The head of the 2 ← 0 band of ⁶⁹Ga¹⁰B

For the ³Σ⁻ state of ⁶⁹Ga¹⁰B, with electron spin ignored, let ρ = r/(2.037 Å) > 0 be the scaled bond length and z = 1 − 1/ρ. At rotational quantum number J, in cm⁻¹,

H_J = 0.4647(−d²/dρ² + J(J + 1)/ρ²) + V, V = 172900z² − 176000z³ − 213000z⁴ − 309000z⁵ + 3200000z⁶.

The constant B = 0.4647 belongs to the reduced mass 8.7428 u. V was fitted to CCSD(T)/def2-TZVPP energies from 1.77 to 2.57 Å (rms error 4 cm⁻¹ about its unrounded minimum) and made to keep a single well outside that range; the rounded numbers define H_J.

Its eigenvalues are E(v, J), v = 0, 1, …. The R branch has lines R(J) = E(2, J + 1) − E(0, J). Find a J at which they stop rising and turn back, and prove it. All claims are about this model, not about experiment.

Bounds, including derived ones, are rounded outwards (lower ones down, upper ones up). Widths come from the rounded bounds, not all of which are printed.

An uncertified grid solution has rotational constants B₀ = 0.462376 and B₂ = 0.452920. With m = J + 1 the lines are then near 1106.52 + 0.915296m − 0.009456m², highest at J ≈ 47.4. The centrifugal term −4Dm³, with D = 0.4647²/172900 = 1.25×10⁻⁶, moves this to 45.7, and the grid's own lines peak at J = 45. A proof needs opposite signs for

R(45) − R(44) = E(2, 46) − E(2, 45) − E(0, 45) + E(0, 44),
R(46) − R(45) = E(2, 47) − E(2, 46) − E(0, 46) + E(0, 45).

Upper bounds alone decide neither. Sharp lower bounds up to v = 2 need a rough one on v = 3. Sturm's theorem gives V ≥ 118000z² on z < 1. This Kratzer potential has the exact levels 118000·(1 − g/n²), with g = 118000/0.4647 = 253927.265 and n = v + ½ + √(g + (J + ½)²). Hence E(3, 44) ≥ 2516.6 (n = 509.373023), E(3, 45) ≥ 2556.9 (n = 509.461970), E(3, 46) ≥ 2598.1 (n = 509.552878) and E(3, 47) ≥ 2640.1 (n = 509.645745).

At J = 46, the 3 functions ρ^(598.9 + k) exp(−590ρ), k = 0, 1, 2, have Ritz values θ = 1276.105, 1823.943, 2362.732, rounded up. The residuals (H − θᵢ)φᵢ of the Ritz vectors have the Gram matrix

G ≈ [110.81, −23.959, −3.7073; −23.959, 466.54, −97.520; −3.7073, −97.520, 1118.2].

The distances to 2598.1 are d = 1322.0, 774.16, 235.37. Lehmann's lower bounds are the eigenvalues of the matrix form of Temple's formula,

θᵢδᵢⱼ − Gᵢⱼ/√(dᵢdⱼ) ≈ [1276.021, 0.024, 0.007; 0.024, 1823.340, 0.228; 0.007, 0.228, 2357.980],

namely E(0, 46) ≥ 1276.021, E(1, 46) ≥ 1823.339 and E(2, 46) ≥ 2357.980.

The table's first two rows take their upper bounds from ρ^598.9 to ρ^600.9, times exp(−590ρ), and each later row adds one power at either end. Widths of enclosures are relative to 2B = 0.9294, the spacing of lines near the band's origin. Bounds that are not printed are kept to 7 decimals. Lehmann's times leave out optimizing the Kratzer potential and the exponents.

lower bounds | width of E(0, 46) | width of E(2, 46) | R(45) − R(44) | R(46) − R(45) | time
Kratzer | 5260% | 23600% | [−268, 268] | [−268, 268] | 200 ms
Lehmann, 3 functions | 9.0% | 511% | [−4.9, 5.0] | [−4.9, 4.9] | 20 ms
Lehmann, 5 functions | 0.0080% | 504% | [−4.7, 4.8] | [−4.7, 4.7] | 30 ms
Lehmann, 7 functions | 0.00013% | 0.95% | [0.006, 0.024] | [−0.015, 0.004] | 30 ms
Lehmann, 9 functions | 1.1×10⁻⁵% | 0.067% | [0.0146, 0.0159] | [−0.0064, −0.0050] | 40 ms
Lehmann, 11 functions | 1.1×10⁻⁵% | 0.0011% | [0.015239, 0.015259] | [−0.005642, −0.005620] | 50 ms

Both signs are first decided with 9 functions. The last row gives

J | E(0, J) | E(2, J + 1) | R(J)
44 | [1192.8330133, 1192.8330134] | [2320.8503738, 2320.8503832] | [1128.0173604, 1128.0173699]
45 | [1233.9894869, 1233.9894870] | [2362.022096, 2362.022106] | [1128.0326090, 1128.0326191]
46 | [1276.0395174, 1276.0395175] | [2404.066495, 2404.066506] | [1128.0269775, 1128.0269886]

So the R branch of ⁶⁹Ga¹⁰B turns back at J = 45, about 21.5 cm⁻¹ above the band's origin. The rigid estimate 47.4 is 2 lines too late, and the corrected one, 45.7, is 1 line too late.

Gaps and ratios use the printed bounds unless stated. Intermediate decimals and uncertified values are each rounded from full precision, but the formula for the lines and both estimates of J use the printed constants.